The two lowest Pᵉ levels of four bosons on a centre of charge 18, by Lehmann's method

Four identical spinless bosons of unit mass and charge −1 move around a fixed charge Z = 18. In the continuum and in atomic units, H = Σᵢ(pᵢ²/2 − 18/rᵢ) + Σᵢ<ⱼ 1/rᵢⱼ. The sector Pᵉ has L = 1 and even parity, with multiplets at E₁ ≤ E₂ ≤ …. Enclose E₁ and E₂.

Bounds and ranges are rounded outwards (lower ends down, upper ends up), with c and η rounded up. Gaps and the last table's ranges come from the printed numbers.

For a large nuclear charge Z, first-order perturbation theory gives:
order as Z → ∞ | configuration | energy | at Z = 18
1 | 1s²2p3p | −(85/72)Z² + 1.4526Z | −356.35
2 | 1s²2p4p | −(37/32)Z² + 1.3226Z | −350.82
3 | 1s²2p5p | −(229/200)Z² + 1.2600Z | −348.30

Lehmann's method needs a proved count of the Pᵉ levels below some ρ. Bazley's inequality 1/r₁₂ ≥ P(P r₁₂ P)⁻¹P gives solvable Hamiltonians below H, where P projects on pairs from a set of hydrogenic and compact Slater-type orbitals. All omitted orbitals of each l are lowered to the first of them (marked ≥) and feel no repulsion, so the lowest state that uses one is infinitely degenerate, and caps every bound.
orbitals | states | cap (core + omitted orbitals) | E₁ ≥ | E₂ ≥ | E₃ ≥
no repulsion | – | – | −382.5 | −374.625 | −370.98
1s, 2p–5p | 66 | P° + ≥6p at −353.237 | −362.169 | −356.227 | −353.520
1s, 2p–5p + 2 compact | 180 | P° + ≥6p at −350.875 | −359.715 | −353.838 | −351.154
1s, 2p–5p + 5 compact | 564 | P° + ≥6p at −350.037 | −358.747 | −352.954 | −350.304
1s, 2p–6p + 9 compact | 2898 | S + ≥3d, ≥3d at −349.174 | −358.250 | −352.498 | −349.868
1s, 2p–6p + 25 compact | 53844 | S + ≥3d, ≥3d at −349.051 | −357.828 | −352.108 | −349.510

From above, 500 Gaussians exp(−Σ aᵢⱼ rᵢ·rⱼ) times one component of u × v, with u and v linear in the rᵢ, projected on Pᵉ, give E₁ ≤ −357.53368 and E₂ ≤ −351.8231. E₁ and E₂ are at least 5.4 apart; E₂ and E₃ are at least 2.3 apart. So exactly two levels lie below ρ = −349.510.

If (H − x)(H − ρ)/(H + c) is negative on a j-dimensional trial space, with H + c > 0, at least j levels lie between x and ρ. For normalized Ritz vectors ψᵢ with values Uᵢ, the inverse is needed only on Rᵢ = (H − Uᵢ)ψᵢ, and only from above (Goerisch). Split H into kinetic and potential energy, T + V. In this sector H ≥ −357.828, so a dilation gives 0.87T + V ≥ −357.828/0.87. Hence H + c ≥ 0.13(T + 40) for c = 416.5 ≥ 0.13 × 40 + 357.828/0.87. Heat kernels then give a matrix η ≥ ⟨Rᵢ,(T + 40)⁻¹Rⱼ⟩. As (ρ + c)/0.13 ≤ 516, level i loses about 516ηᵢᵢ/(ρ − Uᵢ) while that is well below the spacings. Otherwise a higher vector's loss can drag down the levels beneath it. The proved bounds solve the whole 2×2 problem, in ball arithmetic.
15 Gaussians (2.3 s):
  U₁ = −356.948, ‖R₁‖² = 15500, η₁₁ = 0.506, proved E₁ ≥ −403.7
  U₂ = −350.961, ‖R₂‖² = 28000, η₂₂ = 0.755, proved E₂ ≥ −378.9
50 Gaussians (11 s):
  U₁ = −357.492, ‖R₁‖² = 6840, η₁₁ = 0.0285, proved E₁ ≥ −359.46
  U₂ = −351.779, ‖R₂‖² = 7020, η₂₂ = 0.0326, proved E₂ ≥ −358.24
180 Gaussians (100 s):
  U₁ = −357.5326, ‖R₁‖² = 1530, loss ≈ 516 × 0.00109/8.02 = 0.070, proved E₁ ≥ −357.6025
  U₂ = −351.821, ‖R₂‖² = 1550, loss ≈ 516 × 0.00149/2.31 = 0.33, proved E₂ ≥ −352.150
500 Gaussians (820 s):
  U₁ = −357.53368, ‖R₁‖² = 271, loss ≈ 516 × 6.44×10⁻⁵/8.02 = 0.0041, proved E₁ ≥ −357.53782
  U₂ = −351.8231, ‖R₂‖² = 335, loss ≈ 516 × 8.70×10⁻⁵/2.31 = 0.019, proved E₂ ≥ −351.8426

Lower bounds with 500 Gaussians, and gaps relative to binding energies of about 12.9 and 7.18:
method | E₁ | E₂
comparison Hamiltonian | −357.828 (2.3%) | −352.108 (4.0%)
Lehmann without the weight 1/(H + c) | −497 (1100%) | −391.3 (550%)
one vector, ρ = the next comparison level | −357.53955 (0.046%) | −351.8426 (0.27%)
one vector, ρ = the bound just proved for the level above | −357.53931 (0.044%) | −351.8426 (0.27%)
both vectors together | −357.53782 (0.032%) | −351.8426 (0.27%)
For E₁, moving ρ from −352.108 to −349.510 by including the higher vector narrows the gap by a factor of 1.4.

A core with L = 0 and even parity can't couple with a free boson to Pᵉ. The Pᵉ continuum starts at the lowest P° level of three bosons, which a separate calculation puts in [−344.6484, −344.6479]. The best enclosures follow, with each binding energy also written as 112.5/ν². The last two columns are the trial states', and uncertified.
i | Eᵢ | Eᵢ − E₁ | binding | ν | ⟨Σrᵢ⟩ | repulsion
1 | [−357.53782, −357.53368] | 0 | [12.8852, 12.8900] | [2.95426, 2.95482] | 1.30 | 23.79
2 | [−351.8426, −351.8231] | [5.691, 5.715] | [7.174, 7.195] | [3.9542, 3.9601] | 1.99 | 21.80